Two qubits with XX coupling, and one mode with bond coupling

With Pauli matrices X, Y, Z and an untruncated oscillator a, in units of a's quantum,
H = Z₁ + 2Z₂ − 0.25X₁X₂ + a†a + 0.6X₁X₂(a + a†).
Bound the ground energy E from below, by sums of squares and by constraints on the ground state's moments.

Bounds are rounded outwards (lower ones down, upper ones up). Gaps and percentages come from the printed numbers, unless stated otherwise.

H is real and commutes with Z₁Z₂. A Ritz state with up to 6 quanta gives E ≤ −3.06665950, which is S ≈ 0.0563 below the uncoupled level at −3.0104. Dropping the square A†A with A = 0.6X₁X₂ + a leaves −0.36 + Z₁ + 2Z₂ − 0.25X₁X₂, so E ≥ −3.3704, a gap of 5.4 S.

Any other squares A†A may be dropped too, if what remains acts on the qubits alone. Letting A combine a, a† and qubit operators of the same symmetry gives −3.06752, closing 99.7% of that gap. No single further pair of terms, a Pauli operator times a lowering and a raising operator, gains much.

Pruned and rounded, such a certificate is H = R + Σ Qᵢⱼvᵢ†vⱼ, with Q positive semidefinite and given by its lower triangle:
v = (Z₂, X₁X₂, iX₁Y₂, iY₁X₂, Y₁Y₂, a, a†),
Q = [0.014; 0.062, 0.818; −0.068, −0.552, 0.603; −0.057, −0.358, 0.206, 0.467; −0.06, −0.135, 0.267, 0.323, 0.443; −0.024, 0.458, −0.139, −0.116, 0.112, 0.953; 0.024, 0.142, −0.139, −0.116, −0.112, 0, 0.047].
Expanding reproduces H's terms with oscillators, here up to adjoints:
X₁X₂a: 0.458 + 0.142 = 0.6
a†a: 0.953 + 0.047 = 1
Z₂a: −0.024 + 0.024 = 0
iX₁Y₂a: 0.139 − 0.139 = 0
iY₁X₂a: 0.116 − 0.116 = 0
Y₁Y₂a: 0.112 − 0.112 = 0
What remains is R = −2.392 − 0.25(Z₁ − Z₂) − 0.114(X₁X₂ + Y₁Y₂) − 0.682Z₁Z₂, whose lowest eigenvalue gives E ≥ −3.074. This short version closes 98% of the first gap.

Allowing every A that is linear in the oscillator is the same as minimizing ⟨H⟩ over moments of degree 2 with all ⟨A†A⟩ ≥ 0, and gives −3.066692. An eigenstate also has ⟨[H, O]⟩ = 0, which that optimum violates. Of the most violated cases, these four gain most, with shares from unrounded bounds:
[H, X₁X₂a²] = −1.2a − 2X₁X₂a² + 4iX₁Y₂a² + 2iY₁X₂a² has the mean 7.9e-4. Imposed alone, it closes under 1% of what is left.
[H, Y₁Y₂a²] = 1.2Z₁Z₂a − 2iX₁Y₂a² − 4iY₁X₂a² − 2Y₁Y₂a² has the mean −7.9e-4. Imposed alone, it closes under 1% of what is left.
[H, Y₁Y₂a] = 0.6Z₁Z₂ − 2iX₁Y₂a − 4iY₁X₂a − Y₁Y₂a has the mean −4.4e-4. Imposed alone, it closes under 1% of what is left.
[H, X₁X₂a] = −0.6 − X₁X₂a + 4iX₁Y₂a + 2iY₁X₂a has the mean 4.4e-4. Imposed alone, it closes under 1% of what is left.
A ground state has ⟨O†[H, O]⟩ ≥ 0 as well, since O cannot lower its energy. One case limits the fourth moment:
O = a²: ⟨1.2X₁X₂a†²a + 2a†²a²⟩ ≤ 0.

In the table O runs over the products whose commutator fits the degree, and ⟨Oᵢ†[H, Oⱼ]⟩ is a positive matrix.
constraints | moments | lower bound | gap/S | time
degree 2: squares | 27 | −3.066692 | 5.8e-4 | 10 ms
and [H, O] | 27 | −3.066670 | 1.9e-4 | 10 ms
and O†[H, O] | 27 | −3.066670 | 1.9e-4 | 40 ms
degree 4: squares alone | 65 | −3.066692 | 5.8e-4 | 30 ms
and O†[H, O] for O = a² | 65 | −3.06665959 | 1.6e-6 | 30 ms
and [H, O] | 65 | −3.06665956 | 1.1e-6 | 40 ms
and O†[H, O] | 65 | −3.06665951* | 1.8e-7 | 90 ms
*Proved, but the solver was too inaccurate to tell whether these constraints give more.
Squares of degree 4 alone gain nothing, as their quartic terms cannot cancel. The solver's residuals are bounded with the ground state's ‖aᵏψ‖ ≤ 0.6ᵏ, which follows from taking those powers for O. Maximizing ⟨H⟩ under the last row's constraints gives E ≤ −3.0666595 with no trial state.

With ⟨H⟩ held below the Ritz bound, the sixth row encloses these moments of the equal mixture of ground states:
moment | first row's optimum (uncertified) | proved
⟨Z₁⟩ | −0.979 | [−0.9791, −0.9790]
⟨Z₂⟩ | −0.979 | [−0.9791, −0.9790]
⟨X₁X₂⟩ | 0.102 | [0.1018, 0.1019]
⟨X₁X₂a⟩ | −0.099 | [−0.0990, −0.0989]
⟨a²⟩ | 0.059 | [0.0593, 0.0594]
⟨a†a⟩ | 0.015 | [0.0146, 0.0147]